Building a superpotential for a Gaussian shell, one function at a time

In the continuum in three dimensions, H = −∇² + V(r) (ħ = 1, mass ½), with V(r) = −2e^(−(r − 2)²). Bound the lowest level E with ℓ = 0 and with ℓ = 1 by factorizing H. Errors are relative to the binding energy.

Bounds are rounded outwards (lower ones down, upper ones up). Errors come from the printed numbers, unless stated otherwise.

For ℓ = 0 and any φ(r), let A = d/dr − 1/r + φ. On reduced radial functions H = A†A + L, where L = V + φ′ + 2φ/r − φ², so E ≥ inf L (Barta), as A†A ≥ 0. If the solution of Au = 0 has a finite norm and energy, it gives the upper bound ⟨L⟩. Maximizing inf L is a convex problem. Of 27 candidate terms, each step adds the one that does best and can be rounded and proved in interval arithmetic, with near ties going to the shorter formula. A few of the others, picked by rank, are compared with it, using unrounded and uncertified optima. The tables give each step's bounds, L at a few radii, and the time to round and prove the lower bound. Errors are measured from the middle of the node count's interval.

1. Alone, r/√(25 + r²) leaves an error of 77%. Using r/(25 + r²) instead would make it about the same, and using r e^(−0.04r²) instead would make it about the same. With φ = 1.2r/√(25 + r²), L = 3.6/√(25 + r²) − 1.44r²/(25 + r²) − 1.2r²/(25 + r²)^(3/2) − 2e^(−(r − 2)²) ≥ −1.569, tightest at r ≈ 2.1. Here u = r exp(−1.2√(25 + r²)).
2. Adding r e^(−r²) removes 10% of the error. That gain would be 71% as large with r e^(−r), under 1% with 1/√r and under 1% with a constant. With φ = 1.2r/√(25 + r²) − 0.7r e^(−r²), L = 3.6/√(25 + r²) − 1.44r²/(25 + r²) − 1.2r²/(25 + r²)^(3/2) − 2e^(−(r − 2)²) − 2.1e^(−r²) + 1.4r²e^(−r²) + 1.68r²e^(−r²)/√(25 + r²) − 0.49r²e^(−2r²) ≥ −1.5, tightest at r ≈ 2.1 and ∞. Here u = r exp(−1.2√(25 + r²) − 0.35e^(−r²)).

A validated node count gives −0.8882 < E < −0.8881.
step | lower | error | upper | error | L(0.5) | L(1.4) | L(2.1) | L(3) | L(5) | time
1 | −1.569 | 77% | −0.767 | 14% | 0.489 | −0.824 | −1.565 | −0.554 | −0.296 | 10 ms
2 | −1.5 | 69% | −0.784 | 12% | −0.883 | −0.663 | −1.500 | −0.552 | −0.296 | 40 ms

For ℓ = 1, L = V + φ′ + 4φ/r − φ².

1. Alone, r/(25 + r²) leaves an error of 137%. Using r e^(−0.04r²) instead would make it about the same, and using r e^(−0.2r) instead would make it 1.1 times as large. With φ = 12r/(25 + r²), L = 60/(25 + r²) − 168r²/(25 + r²)² − 2e^(−(r − 2)²) ≥ −0.826, tightest at r ≈ 2.2. Here u = r² (25 + r²)⁻⁶.
2. Adding r e^(−0.25r²) removes 17% of the error. That gain would be 99.5% as large with r/√(0.25 + r²). With φ = 12.3r/(25 + r²) − 0.3r e^(−0.25r²), L = 61.5/(25 + r²) − 175.89r²/(25 + r²)² − 1.5e^(−0.25r²) + 0.15r²e^(−0.25r²) + 7.38r²e^(−0.25r²)/(25 + r²) − 0.09r²e^(−0.5r²) − 2e^(−(r − 2)²) ≥ −0.744, tightest at r ≈ 2.1 and 7.2. Here u = r² (25 + r²)^(−6.15) exp(−0.6e^(−0.25r²)).
3. Adding r e^(−0.5r) removes 62% of the error. That gain would be 88% as large with r/(4 + r²). With φ = −9r/(25 + r²) − 2.3r e^(−0.25r²) + 4.03r e^(−0.5r), φ′ = 9(5 + r)(r − 5)/(25 + r²)² + 1.15(r² − 2)e^(−0.25r²) + 2.015(2 − r)e^(−0.5r) and L ≥ −0.501, tightest at r ≈ 2.0 and 4.2.

A validated node count gives −0.3493 < E < −0.3492.
step | lower | error | upper | error | L(0.9) | L(1.8) | L(2.5) | L(3.5) | L(6) | time
1 | −0.826 | 137% | −0.301 | 14% | 1.524 | −0.479 | −0.713 | −0.083 | −0.642 | 10 ms
2 | −0.744 | 113% | −0.329 | 5.8% | 0.587 | −0.591 | −0.549 | 0.014 | −0.692 | 30 ms
3 | −0.501 | 43% | u ∉ L² | – | 0.648 | −0.468 | −0.381 | −0.373 | −0.259 | 40 ms

At step 3 the dual optimum (uncertified), the lowest-energy distribution that these terms can't rule out, puts probabilities 0.596, 0.391 and 0.013 at r ≈ 2.02, 4.24 and 11.2. Its ⟨r⟩ ≈ 3.01 and ⟨V⟩ ≈ −1.20 compare with the true 2.63 and −1.20.

These factorizations alone put the excitation energy between 0.28 and 1.18.